Casimir inequalities for a spin-½ Heisenberg branched chain with five sites and two pendant spins per cell

Each cell n ∈ ℤ has spins aₙ, bₙ, cₙ, dₙ and fₙ of length ½ (ħ = 1), and

H = Σₙ [aₙ·bₙ + aₙ·cₙ + cₙ·aₙ₊₁ + cₙ·dₙ + dₙ·fₙ].

Bound the ground-state energy per cell, e, in exact rationals by adding angular momenta.

Bounds and percentage ranges are rounded outwards (lower ends down, upper ends up), but a fraction's decimal after ≈ is rounded to the nearest. The gap and percentages come from the printed bounds.

Averaged over n, let x = ⟨aₙ·bₙ⟩, y = ⟨aₙ·cₙ + cₙ·aₙ₊₁⟩/2, z = ⟨cₙ·dₙ⟩ and u = ⟨dₙ·fₙ⟩, so that e = x + 2y + z + u. A block here is two groups of spins, with one coupling inside each and one between them. The pairs in a group of total length A add up to [A(A + 1) − Σs(s + 1)]/2, and groups of lengths A ≥ B have a scalar product in [−B(A + 1), AB]. A block's lowest level, averaged over its images under the lattice's symmetries, is a linear inequality on the means, and a linear program combines these.

Single bonds give x ≥ −3/4, y ≥ −3/4, z ≥ −3/4 and u ≥ −3/4, so e ≥ −3/4 − 3/2 − 3/4 − 3/4 = −15/4 = −3.75.

Blocks of three spins:
- a₁·(b₁ + c₁) ≥ −½×(1 + 1), so x + y ≥ −1 (the last optimum had −3/2).
- c₁·(a₁ + a₂) ≥ −½×(1 + 1), so y ≥ −1/2 (was −3/4).
- d₁·(c₁ + f₁) ≥ −½×(1 + 1), so z + u ≥ −1 (was −3/2).
Then e = (x + y) + y + (z + u) ≥ −1 − 1/2 − 1 = −5/2 = −2.5. An optimal point is x = −1/2, y = −1/2, z = −1/2, u = −1/2.

Blocks of four spins:
- a₂·(c₁ + b₂ + c₂) ≥ −½×(3/2 + 1), so x + 2y ≥ −5/4 (was −3/2).
Then e = (x + 2y) + (z + u) ≥ −5/4 − 1 = −9/4 = −2.25. An optimal point is x = −3/4, y = −1/4, z = −1/4, u = −3/4. Such blocks of five or six gain nothing in x, y, z and u alone.

All two-group blocks of up to six among seven consecutive spins (ordered a₁, b₁, c₁, d₁, f₁, a₂, …), with 21 unknowns, stay at −9/4.

From above, take products of blocks in which two groups at full length are coupled to their least total spin. The projection theorem gives the moments, and a bond between blocks has their product. Periods of 1 and 2 cells were searched.
- Single spins, repeated every cell: point a₁, d₁ up and b₁, c₁, f₁ down. Then x = −1/4, y = −1/4, z = −1/4 and u = −1/4, so e ≤ −5/4 = −1.25.
- Pairs, repeated every cell: couple d₁ with f₁ to a singlet, so that ⟨d₁·f₁⟩ = −3/4; point a₁ up and b₁, c₁ down. Then x = −1/4, y = −1/4, z = 0 and u = −3/4, so e ≤ −3/2 = −1.5.
- Up to five spins, repeated every cell: couple b₁ + c₁ (spin 1) with a₁ to total spin ½, pointing up, so that, for example, ⟨a₁·b₁⟩ = −1/2, ⟨bᶻ₁⟩ = 1/3 and ⟨aᶻ₁⟩ = −1/6; couple d₁ with f₁ to a singlet, so that ⟨d₁·f₁⟩ = −3/4. Then x = −1/2, y = (−1/2 − 1/18)/2 = −5/18, z = 0 and u = −3/4, so e ≤ −65/36 ≈ −1.8056.

Numerically, locally translation-invariant density matrices on 11 spins certify e ≥ −2.1090 (1 s for the best cluster tried), and a matrix-product state of bond dimension 32 certifies e ≤ −2.0994 (0.5 s). The gap between the rational bounds −9/4 and −65/36 is 0.444, about 21% of |e| ≈ 2.0994. By the numerical bounds, the rational lower bound's own error is 31 to 34% of that gap.

The matrix-product state has x = −0.521, y = −0.316, z = −0.322 and u = −0.624 (uncertified). Its excess over −9/4 is the sum of each inequality's slack times its multiplier:

inequality | slack | multiplier | product
x + 2y ≥ −5/4 | 0.097 | 1 | 0.097
z + u ≥ −1 | 0.054 | 1 | 0.054

These products, from the rounded means, add up to 0.151.

With coupling J on the u bonds, e = x + 2y + z + Ju. The inequalities above give:

J | optimal x, y, z, u | e ≥
0 to 1 | −3/4, −1/4, −3/4, −1/4 | −2 − (1/4)J
1 to 4 | −3/4, −1/4, −1/4, −3/4 | −3/2 − (3/4)J